A moment hierarchy for spins 1 on a ring of 30

All 30 sites have spin s = 1. H = Σ J Sᵢ·Sⱼ over 30 bonds:
J = 1 on the path 1–2–…–30, 1–30
It has 2.1×10¹⁴ states and 60 site symmetries. Enclose its ground-state energy E₀.

Bounds are rounded outwards (lower ones down, upper ones up). Gaps and percentages come from the printed bounds.

Luttinger–Tisza. The matrix J has det(x − J) = (x + 2)(x + 1)²(x − 1)²(x − 2)(x² + x − 1)²(x² − x − 1)²(x⁴ − x³ − 4x² + 4x + 1)²(x⁴ + x³ − 4x² − 4x + 1)². Its lowest eigenvalue is −2, so J + μ ⪰ 0 for μ = 2. Then H + ½Σ μSᵢ² is a sum of squares, and E₀ ≥ −½Σ μ s(s+1) = −½(30×2×2) ≥ −60.000. With s² instead, unentangled states have ⟨H⟩ ≥ −30.000.

Or split H into solvable pieces and their symmetry images, and add up the minima. S(A) sums the spins on the sites A:
  0.5 S₁·S(2,30) ≥ −0.5×1×(2 + 1) = −1.5 [30 images]
Pairs in several pieces get their full J: 2×0.5 = 1 on 1–2 (and pairs equivalent by symmetry). So E₀ ≥ −30×1.5 = −45. Luttinger–Tisza's optimum would make 0.5 S₁·S(2,30) ≈ −2.00, below its minimum.

Singlets on 1–30, 2–3, 4–5, 6–7, 8–9, 10–11, 12–13, 14–15, 16–17, 18–19, 20–21, 22–23, 24–25, 26–27, 28–29 give E₀ ≤ −15×2 = −30.

Matrix-product states of spin 0 keeping 10, 30 and 100 multiplets (3 s) certify E₀ ≤ −42.012, −42.045 and −42.046. From below, minimize ⟨H⟩ over moments that obey ⟨O†O⟩ ≥ 0 for O in a growing span of operators, and two commutator conditions that any ground state meets. Quadratics are Sᵢ·Sⱼ, Sᵢ×Sⱼ and the symmetric traceless tensors SᵢᵃSⱼᵇ (also with i = j). Gaps are relative to the best trial energy, −42.046:
  the identity and the 30 spins, which is Luttinger–Tisza with the best μ (15 moments, <0.1 s): E₀ ≥ −60.000, gap 43%
  + quadratics on the 30 bonds (87 moments, 0.1 s): E₀ ≥ −43.353, gap 3.1%
  + quadratics on 60 pairs within distance 2 (181 moments, 0.3 s): E₀ ≥ −43.044, gap 2.4%
  + quadratics on all 435 pairs (1766 moments, 20 s): E₀ ≥ −42.505, gap 1.1%
  + ⟨[H, Sᵢ·Sⱼ×Sₖ]⟩ = 0 (1766 moments, 18 s): E₀ ≥ −42.473, gap 1.0%
  + ⟨[O†, [H, O]]⟩ ≥ 0 (1766 moments, 30 s): E₀ ≥ −42.360, gap 0.75%
  + Sᵢ(Sⱼ·Sₖ) and Sᵢ·Sⱼ×Sₖ on connected sites (2035 moments, 31 s): E₀ ≥ −42.151, gap 0.25%
So −1.4051 ≤ E₀/30 ≤ −1.4015. Entanglement gains at least −30 + 42.046 = 12.046, and the enclosure's width, 0.105, is 0.87% of that.

The quadratics gain 17.495 in reaching −42.505. That bound falls to −43.089 (3% of the gain lost) without Sᵢ·Sⱼ, falls to −48.737 (36% of the gain lost) without Sᵢ×Sⱼ and falls to −42.555 (under 1% of the gain lost) without the tensors.

Uncertified mean ⟨Sᵢ·Sⱼ⟩ in the last relaxation (trial state in brackets), for 300 of the 435 pairs:
  distance 1: −1.405 (−1.401) on 30 pairs like 1–2
  distance 2: 0.752 (0.752) on 30 pairs like 1–3
  distance 3: −0.577 (−0.578) on 30 pairs like 1–4
  distance 4: 0.422 (0.419) on 30 pairs like 1–5
  distance 5: −0.336 (−0.332) on 30 pairs like 1–6
  distance 6: 0.268 (0.258) on 30 pairs like 1–7
  distance 7: −0.223 (−0.209) on 30 pairs like 1–8
  distance 8: 0.187 (0.169) on 30 pairs like 1–9
  distance 9: −0.162 (−0.141) on 30 pairs like 1–10
  distance 10: 0.142 (0.118) on 30 pairs like 1–11
The pieces' gap of 7.0% arises as the trial state's unrounded correlations give 0.5 S₁·S(2,30) ≈ −1.40 against −1.5.

With ⟨H⟩ at most the trial energy, quadratics and commutators certify that in any ground state ⟨Sᵢ·Sⱼ⟩, averaged over the 30 pairs like 1–3, is in [0.683, 0.817], out of [−2, 1]. Likewise S(S+1) ≤ 4.7, so the total spin is at most 1. As no loop is frustrated, Lieb–Mattis does better, and gives exactly 0.